The double occupancy of H in H₃S⁺ from energy bounds alone

H₃S⁺ has three equal bonds from S, spaced evenly about the z axis at the polar angle ∠HSz, one of them in the yz plane. It has S–H = 1.37 Å and ∠HSz = 58°. Ĥ is the Coulomb Hamiltonian of 8 electrons (10 more are frozen) in 7 orbitals: 4a₁² 2e⁴ 5a₁² of Hartree–Fock (RHF) in cc-pVDZ, and the 3 virtual combinations closest to the STO-3G space. Its rounded integrals define a finite-basis problem, not the continuum one. Energies are in mEh, with totals counted from E(RHF) = −398.973 Eh. The Fock levels are 4a₁ −1334 (72% on S), 2e −895 (53% on S), 5a₁ −785 (87% on S), 3e 56 (53% on H) and 6a₁ 153 (59% on H). Percentages are uncertified weights of orbitals on sets of like atoms and, below, of vectors in excitations i → a of the RHF determinant (only the largest are listed).

ψ is the lowest of 260 ¹A′ states (in Cs), and A is the double occupancy of H, n↑n↓ in its atomic 1s orbital, averaged over the 3 such atoms. Operators are projected on these states. Atomic orbitals are the valence STO-3G functions, projected on the active orbitals and Löwdin-orthogonalized. Enclose ⟨A⟩ in ψ from the concavity of the lowest energy of Ĥ + λA, using a sharp floor under the second level and these trial states, found anew at each λ in fixed orbitals: Ritz vectors in the Hartree–Fock determinant's Krylov spaces. Bounds are rounded outwards. Widths are taken from the printed bounds; other table entries, intermediate steps and diagnostics use unrounded values.

As exceptions, the worked example's bounds on ⟨A⟩, its δ, each λ* and ratios quoted in the text come from the printed numbers. The Ritz bound U is rounded up, and Temple's L down.

The RHF value is 0.2. A's spectrum lies between A₋ = 0 and A₊ = 1. With ψ as a trial state, the lowest ¹A′ level of Ĥ + λ(A − 0.2) obeys E₀(λ) ≤ E₀(0) + λ(⟨A⟩ − 0.2). So ⟨A⟩ is enclosed by a Ritz bound U ≥ E₀(0) and Temple's L = E − σ²/(β − E) ≤ E₀(±λ), where E and σ are a trial state's mean energy and spread. β is the second level (at λ = 0, 87% 5a₁ → 3e) rounded down, and is proved by an untimed Cholesky factorization after lifting the lowest state. λ is in mEh.

Krylov 4 (4 functions) has U = −52.337. At λ = 100, L = −57.2771 − 14.348²/(443 + 57.2771) ≈ −57.689, so ⟨A⟩ ≥ 0.2 + (−57.689 + 52.337)/100 ≈ 0.146. At λ = −100, L = −48.1841 − 14.071²/(450 + 48.1841) ≈ −48.582, so ⟨A⟩ ≤ 0.2 + (−52.337 + 48.582)/100 ≈ 0.163.
λ | E | σ | β | L | ⟨A⟩
−500 | −40.435 | 18.3 | 451 | −41.119 | ≤ 0.178
−200 | −44.864 | 14.6 | 452 | −45.294 | ≤ 0.165
−100 | −48.184 | 14.1 | 450 | −48.582 | ≤ 0.163
−50 | −50.160 | 14.0 | 448 | −50.552 | ≤ 0.165
−20 | −51.443 | 14.0 | 448 | −51.834 | ≤ 0.175
0 | −52.338 | 14.0 | 447 | −52.730 | –
20 | −53.264 | 14.0 | 446 | −53.659 | ≥ 0.133
50 | −54.712 | 14.1 | 445 | −55.112 | ≥ 0.144
100 | −57.277 | 14.3 | 443 | −57.689 | ≥ 0.146
200 | −62.957 | 15.1 | 438 | −63.410 | ≥ 0.144
500 | −84.028 | 18.5 | 419 | −84.707 | ≥ 0.135

Summed over excited states, the uncertified curvature −E₀″(0) is χ = 2×0.111²/744 (82% 2e → 3e) + 2×0.0765²/1073 (50% 4a₁ → 6a₁) + 2×0.0853²/1129 (54% 2e 5a₁ → 3e²) + 2×0.0694²/1292 (29% 2e 5a₁ → 3e 6a₁) + … ≈ 7.93×10⁻⁵. If the uncertainty δ = U − L(0) = 0.393 and χ stayed constant, ±λ would give a width of 2δ/λ + χλ, which is least, 0.016, at λ* = √(0.786/(7.93×10⁻⁵)) ≈ 100. Of the actual 0.017, rounding aside, about 50% comes from curvature, 34% from the errors of L and the rest from the error of U.

For each trial space, trying round λ in a range set by λ*, the excitation gap and A's spread, and with the width in units of 0.0454, the distance from RHF's 0.1999 to the uncertified true 0.1545:
trial | dimension | ms each | δ | λ* | best λ tried | lower | upper | width
RHF | 1 | <0.1 | 160 | 2000 | ±1000 | A₋ | 0.34 | 7.5
Krylov 2 | 2 | 0.2 | 16 | 640 | ±500 | 0.07 | 0.21 | 3.1
Krylov 4 | 4 | 0.3 | 0.39 | 100 | ±100 | 0.146 | 0.163 | 0.37
Krylov 6 | 6 | 0.4 | 0.038 | 31 | ±20 | 0.1518 | 0.1572 | 0.12
Krylov 8 | 8 | 0.5 | 0.0021 | 7.3 | ±10 | 0.1538 | 0.1551 | 0.029

From Krylov 4 to Krylov 8, δ shrinks 190-fold and the width 13-fold. The RHF value, 0.19988, is first excluded by Krylov 4, and Krylov 8 proves that correlation in this space lowers ⟨A⟩ by 0.0447 to 0.0461.

Varying ∠HSz, with new orbitals, Krylov 8 gives:
∠HSz | RHF value | β − U | δ | λ | lower | upper
58° | 0.2 | 499 | 0.0021 | ±10 | 0.1538 | 0.1551
65° | 0.194 | 489 | 0.0033 | ±10 | 0.1494 | 0.1509
75° | 0.18 | 392 | 0.012 | ±20 | 0.1366 | 0.1393
85° | 0.166 | 309 | 0.014 | ±20 | 0.1242 | 0.1270

So ⟨A⟩ falls at each step from 58° to 85°.